Two strictly correlated electrons in a dot of 9 squares

In the continuous plane, the density ρ is constant on unit squares, listed with their lowest corners: A (2,0) 0.2, B (4,0) 0.2, C (0,1) 0.1, D (1,1) 0.2, E (2,1) 0.3, F (3,1) 0.4, G (4,1) 0.2, H (5,1) 0.2, J (3,2) 0.2. Pairs at distance d repel with w = 1/√(d² + 1). V is the least mean repulsion of any plan, a joint distribution of the 2 positions with density ρ.

Bounds on V are rounded outwards (lower ones down, upper ones up), and the constant κ is rounded up. Gaps come from the printed numbers.

With ∫rρ = (6.6, 2.8) and ∫r²ρ ≈ 29.93, the mean d² of a pair is at most about 2(29.93 − 51.4/2) = 8.46, which would need a fixed centre of mass. As w is falling and convex in d², V ≥ 0.325.

A plan on cell centres becomes a continuous one, with the same distances, when all particles slide together across their cells. This one gives V ≤ 0.406:
probability | cells | d² | repulsion, rounded
0.1 | AG | 5 | 0.408
0.1 | AJ | 5 | 0.408
0.1 | BE | 5 | 0.408
0.1 | BJ | 5 | 0.408
0.1 | CF | 9 | 0.316
0.2 | DF | 4 | 0.447
0.1 | EG | 4 | 0.447
0.1 | EH | 9 | 0.316
0.1 | FH | 4 | 0.447

For a lower bound, take any plan and round each coordinate up or down at random, independently and without bias, to a mesh of spacing h. That adds a variance of h²/6 on average, so if w″ ≤ κ the repulsion rises by at most κh²/6 for each pair and axis, or κh²/3 in all. Here w″ peaks at d² = 1.5, and κ = 0.203 suffices. Whatever the plan, each cell's weight goes equally to its corners, giving node occupations m. So for any potential u on the nodes, the rounded plan costs at least the mesh bound, Σmu + min(repulsion − Σu), minimized over all their configurations. For h = 1, with an optimal u rounded:
y = 0, x = 2, 3, 4, 5: m = 0.05, 0.05, 0.05, 0.05; u = 0.112, 0.16, 0.121, 0.047
y = 1, x = 0, 1, 2, 3, 4, 5, 6: m = 0.025, 0.075, 0.175, 0.225, 0.2, 0.15, 0.05; u = 0.007, 0.081, 0.187, 0.294, 0.228, 0.121, 0.015
y = 2, x = 0, 1, 2, 3, 4, 5, 6: m = 0.025, 0.075, 0.125, 0.225, 0.2, 0.1, 0.05; u = 0, 0.066, 0.173, 0.279, 0.213, 0.107, 0
y = 3, x = 3, 4: m = 0.05, 0.05; u = 0.146, 0.107
Rounded down, Σmu is 0.3469 and the minimum is 0.0072, with particles at (3, 1) and (3, 3).

Finer meshes, with upper bounds from sliding plans across cells of side h (the best of which stands for V in gap/V), give
h | nodes | mesh bound | κh²/3, rounded up | V ≥ | V ≤ | gap/V | time
1 | 20 | 0.354 | 0.068 | 0.286 | 0.406 | 32% | 0.01 s
1/2 | 57 | 0.3653 | 0.0170 | 0.3483 | 0.3781 | 8.0% | 0.02 s
1/3 | 112 | 0.3685 | 0.0076 | 0.3609 | 0.3734 | 3.4% | 0.04 s
1/4 | 185 | 0.3691 | 0.0043 | 0.3648 | 0.3724 | 2.0% | 0.07 s
1/6 | 385 | 0.3699 | 0.0019 | 0.3680 | 0.3712 | 0.86% | 0.2 s
1/8 | 657 | 0.37015 | 0.00106 | 0.36909 | 0.37101 | 0.52% | 0.6 s

Averages over the finest plan (uncertified):
one electron in | its partner's position | distance
A, around (2.5, 0.5) | (3.8, 2.3) | 2.3
B, around (4.5, 0.5) | (2.8, 2.0) | 2.4
C, around (0.5, 1.5) | (3.5, 1.4) | 3.0
D, around (1.5, 1.5) | (4.0, 1.4) | 2.5
E, around (2.5, 1.5) | (4.9, 1.2) | 2.5
F, around (3.5, 1.5) | (2.6, 1.3) | 2.6
G, around (4.5, 1.5) | (2.1, 1.3) | 2.5
H, around (5.5, 1.5) | (2.9, 1.4) | 2.6
J, around (3.5, 2.5) | (3.2, 0.5) | 2.3